Two-electron density-matrix bounds for chlorine trifluoride (ClF₃), (4e, 4o)

The model geometry is planar C2v, with these bond lengths in Å: Cl–F1 1.63; Cl–F2, Cl–F3 1.72. Angle: F1–Cl–F2 87°. H is the Coulomb Hamiltonian of 4 electrons in the 4 natural orbitals of a ¹A₁ CASSCF/cc-pVDZ solution, with 20 inner orbitals (9 a₁, 1 a₂, 4 b₁, 6 b₂) kept full. This finite model is defined by its integrals in double precision, and its lower bounds say nothing about the continuum.

Orbitals (C2v labels; main atomic weights):
1 (a₁): σ(Cl–F1); F1 2p 47%, Cl 3p 38%
2 (a₁): mixed; F2/F3 2p 71%, F1 2p 17%
3 (b₂): σ*(Cl–F2, Cl–F3); Cl 3p 53%, F2/F3 2p 39%
4 (a₁): σ*(Cl–F1); Cl 3p 46%, F1 2p 34%

The determinant Φ with occupations |2200⟩ lies at −757.5017 hartree. E is H's lowest singlet eigenvalue, in millihartree (mEh) from there, and −E will be called the correlation energy. How closely does each positivity condition bound E, and what does it forbid?

Energy bounds are rounded outwards (lower ones down, upper ones up). The gaps and percentages that follow come from the printed numbers, and are rounded up where marked ≤ and down where marked ≥.

⟨H⟩ is linear in the one- and two-electron density matrices (the moments), so its minimum under conditions that every state obeys is a lower bound, here certified in interval arithmetic. The minimizing moments are called the optimum. With annihilators a, occupations n = a†a and their total N, ⟨B†B⟩ ≥ 0 for any linear combination B of monomials aa (D), a†a† (Q) or a†a (G). For aaa (T1) or a†aa (T2), the three-electron terms cancel in ⟨B†B + BB†⟩ ≥ 0. The moments are spin-invariant, and obey the sum rules ⟨X(N − 4)⟩ = ⟨XS_z⟩ = 0 for X = 1 or a†a. So the 4 electrons form 3 singlet and 3 triplet pairs, as do the 4 holes. The 53 distinct moments fill blocks of these sizes.
operators | A₁ | B₂
D, Q, spin 0 | 7 | 3
D, Q, spin 1 | 3 | 3
G, spin 0 | 10 | 6
G, spin 1 | 10 | 6
T1, spin 1/2 | 11 | 9
T1, spin 3/2 | 1 | 3
T2, spin 1/2 | 36 | 28
T2, spin 3/2 | 12 | 12

H couples Φ by V = 153 mEh to a function with occupations |2020⟩ that lies Δ = 1073 above it, so those two alone reach about Δ/2 − √(V² + Δ²/4) = −21. Full CI (12 ¹A₁ functions) gives a state Ψ with the leading weights |2200⟩ 0.939, |2020⟩ 0.022, |0202⟩ 0.018, |1102⟩ 0.0090, |1120⟩ 0.0086, |2002⟩ 0.0016 and occupations 1.942, 1.933, 0.065, 0.060. Ψ proves E ≤ −70.7911 and is numerically exact, so a lower bound's gap to that is its own slack. Among cheaper upper bounds, CISD (9 functions) gives −68.6 and CISDT (11 functions) gives −68.79.

In the ladder, Pauli caps each spin orbital at one electron. An eigenvalue is the least value of a condition's mean square over B with coefficients of norm 1, and the last column has those below −10⁻⁵ of the next two conditions, at each optimum.
conditions | E ≥ | gap | gap over −E | seconds | eigenvalues
D | −673 | 602.2089 | 851% | 0.01 | Q −1.0, G −2.0
D+Pauli | −673 | 602.2089 | 851% | 0.01 | Q −1.0, G −2.0
DQ | −89.18 | 18.3889 | 26% | 0.01 | G −0.033, T1 −0.034
DG | −71.506 | 0.7149 | 1.0% | 0.02 | Q −0.026, T1 −0.017
DQG | −71.054 | 0.2629 | 0.37% | 0.02 | T1 −0.00040, T2 −0.00080
DQG+T1 | −70.8859 | 0.0948 | 0.13% | 0.03 | T2 −0.00061
DQG+T2 | −70.7912 | 0.0001 | ≤ 0.00015% | 0.07 | –
DQG+T1+T2 | −70.7912 | 0.0001 | ≤ 0.00015% | 0.1 | –

The D+Pauli optimum violates Q, for example on orbitals 1 [σ(Cl–F1)] and 2 [mixed]. Take B₁ = a†₁↑a†₁↓ and B₂ = a†₂↑a†₂↓.
rounded mean of | Ψ | D+Pauli
B₁†B₁ = (1−n₁↑)(1−n₁↓) = 1 − n₁↑ − n₁↓ + n₁↑n₁↓ | 0.020 | 0.088
B₂†B₂ = (1−n₂↑)(1−n₂↓) = 1 − n₂↑ − n₂↓ + n₂↑n₂↓ | 0.025 | 0.013
B₁†B₂ = a₁↓a₁↑a†₂↑a†₂↓ = a†₂↑a†₂↓a₁↓a₁↑ | 0.010 | −0.970
In the last column the cross term's size exceeds the Cauchy–Schwarz limit √(0.088×0.013) = 0.034. For B = B₁ + B₂, ⟨B†B⟩ = 0.088 + 0.013 − 2×0.970 = −1.839, against 0.065 in Ψ. In all, Q closes 97% of the D+Pauli gap. Imposing this 2×2 block alone gives E ≥ −434, or 41% of the gain from Q. All of Q on these 2 orbitals gives E ≥ −219.6, or 78% of that gain.

The DQ optimum violates G, for example on orbital 3 [σ*(Cl–F2, Cl–F3)]. For B = a†₃↑a₃↓, B†B = (1−n₃↑)n₃↓ = n₃↓ − n₃↑n₃↓ has the rounded mean 0.000 in Ψ, but −0.017 in that optimum. In all, G closes 99% of the DQ gap. Imposing this inequality alone gives E ≥ −74.43, or 81% of the gain from G.

The DG optimum violates Q, for example on orbitals 1 [σ(Cl–F1)] and 4 [σ*(Cl–F1)]. Take B₁ = a†₄↑a†₄↓ and B₂ = a†₁↑a†₁↓.
rounded mean of | Ψ | DG
B₁†B₁ = (1−n₄↑)(1−n₄↓) = 1 − n₄↑ − n₄↓ + n₄↑n₄↓ | 0.970 | 0.969
B₂†B₂ = (1−n₁↑)(1−n₁↓) = 1 − n₁↑ − n₁↓ + n₁↑n₁↓ | 0.020 | 0.014
B₁†B₂ = a₄↓a₄↑a†₁↑a†₁↓ = a†₁↑a†₁↓a₄↓a₄↑ | −0.136 | −0.140
In the last column the cross term's size exceeds the Cauchy–Schwarz limit √(0.969×0.014) = 0.116. For B = B₁ + 6B₂, ⟨B†B⟩ = 0.969 + 36×0.014 − 12×0.140 = −0.207, against 0.058 in Ψ. In all, Q closes 63% of the DG gap. Imposing this 2×2 block alone gives E ≥ −71.427, or 17% of the gain from Q. All of Q on these 2 orbitals gives E ≥ −71.389, or 26% of that gain.

The DQG optimum violates T1, for example on orbitals 1 [σ(Cl–F1)], 2 [mixed] and 4 [σ*(Cl–F1)]. Take B₁ = a₄↑a₂↓a₁↑ and B₂ = a₄↑a₁↓a₁↑ (braces are anticommutators).
rounded mean of | Ψ | DQG
{B₁†, B₁} = n₁↑n₂↓n₄↑ + (1−n₁↑)(1−n₂↓)(1−n₄↑) = 1 − n₁↑ − n₂↓ − n₄↑ + n₁↑n₂↓ + n₁↑n₄↑ + n₂↓n₄↑ | 0.00879 | 0.00824
{B₂†, B₂} = n₁↑n₁↓n₄↑ + (1−n₁↑)(1−n₁↓)(1−n₄↑) | 0.00257 | 0.00327
{B₁†, B₂} = [n₁↑n₄↑ − (1−n₁↑)(1−n₄↑)]a†₂↓a₁↓ = −(1 − n₁↑ − n₄↑)a†₂↓a₁↓ | −0.00471 | −0.00534
In the last column the cross term's size exceeds the Cauchy–Schwarz limit √(0.00824×0.00327) = 0.00519. For B = 2B₁ + 3B₂, ⟨B†B + BB†⟩ = 4×0.00824 + 9×0.00327 − 12×0.00534 = −0.00169, against 0.00177 in Ψ. In all, T1 closes 64% of the DQG gap. Imposing this 2×2 block alone gives E ≥ −71.045, or 5.4% of the gain from T1. All of T1 on these 3 orbitals gives E ≥ −70.9215, or 79% of that gain.

The DQG optimum violates T2, for example on orbitals 1 [σ(Cl–F1)], 2 [mixed] and 4 [σ*(Cl–F1)]. Take B₁ = a†₁↓a₄↓a₂↑ and B₂ = a†₂↓a₄↓a₂↑.
rounded mean of | Ψ | DQG
{B₁†, B₁} = (1−n₁↓)n₂↑n₄↓ + n₁↓(1−n₂↑)(1−n₄↓) = n₁↓ − n₁↓n₂↑ − n₁↓n₄↓ + n₂↑n₄↓ | 0.04040 | 0.04196
{B₂†, B₂} = n₂↑(1−n₂↓)n₄↓ + (1−n₂↑)n₂↓(1−n₄↓) | 0.00880 | 0.00814
{B₁†, B₂} = −[n₂↑n₄↓ − (1−n₂↑)(1−n₄↓)]a†₂↓a₁↓ = (1 − n₂↑ − n₄↓)a†₂↓a₁↓ | 0.01878 | 0.01877
In the last column the cross term's size exceeds the Cauchy–Schwarz limit √(0.04196×0.00814) = 0.01848. For B = 2B₁ − 5B₂, ⟨B†B + BB†⟩ = 4×0.04196 + 25×0.00814 − 20×0.01877 = −0.00406, against 0.00600 in Ψ. In all, T2 closes 99.96% of the DQG gap. Imposing this 2×2 block alone gives E ≥ −71.037, or 6.5% of the gain from T2. All of T2 on these 3 orbitals gives E ≥ −70.8660, or 72% of that gain.

T2 closes 99.9% of the DQG+T1 gap. Its eigenvalue −0.00061 at that optimum belongs to B = 0.43 n₃↑a₂↑ + 0.43 n₃↓a₂↑ − 0.31 a†₂↓a₄↓a₂↑ + 0.24 n₄↑a₂↑ − 0.23 n₂↓a₂↑ + …

The optima's moments, here and above, are uncertified. In this selection, n with no arrow counts both spins, and S is an orbital's spin.
rounded mean of | Ψ | DQG+T1+T2 | DQG+T1 | DQG | DQ
n₁ | 1.942 | 1.942 | 1.942 | 1.941 | 1.933
n₂ | 1.933 | 1.933 | 1.933 | 1.933 | 1.933
n₃ | 0.065 | 0.065 | 0.066 | 0.066 | 0.067
n₄ | 0.060 | 0.060 | 0.060 | 0.060 | 0.067
a†₃↑a†₃↓a₂↓a₂↑ | −0.148 | −0.148 | −0.149 | −0.150 | −0.187
a†₄↑a†₄↓a₁↓a₁↑ | −0.136 | −0.136 | −0.136 | −0.138 | −0.187
a†₄↑a†₄↓a₂↓a₂↑ | −0.040 | −0.040 | −0.039 | −0.046 | −0.042
S₁·S₂ | −0.013 | −0.013 | −0.014 | −0.012 | −0.009

So −70.7912 ≤ E ≤ −70.7911. CISD provably holds at least 68.6/71.054 ≥ 96.5% of the correlation energy by DQG, and 68.6/70.7912 ≥ 96.9% by DQG+T1+T2.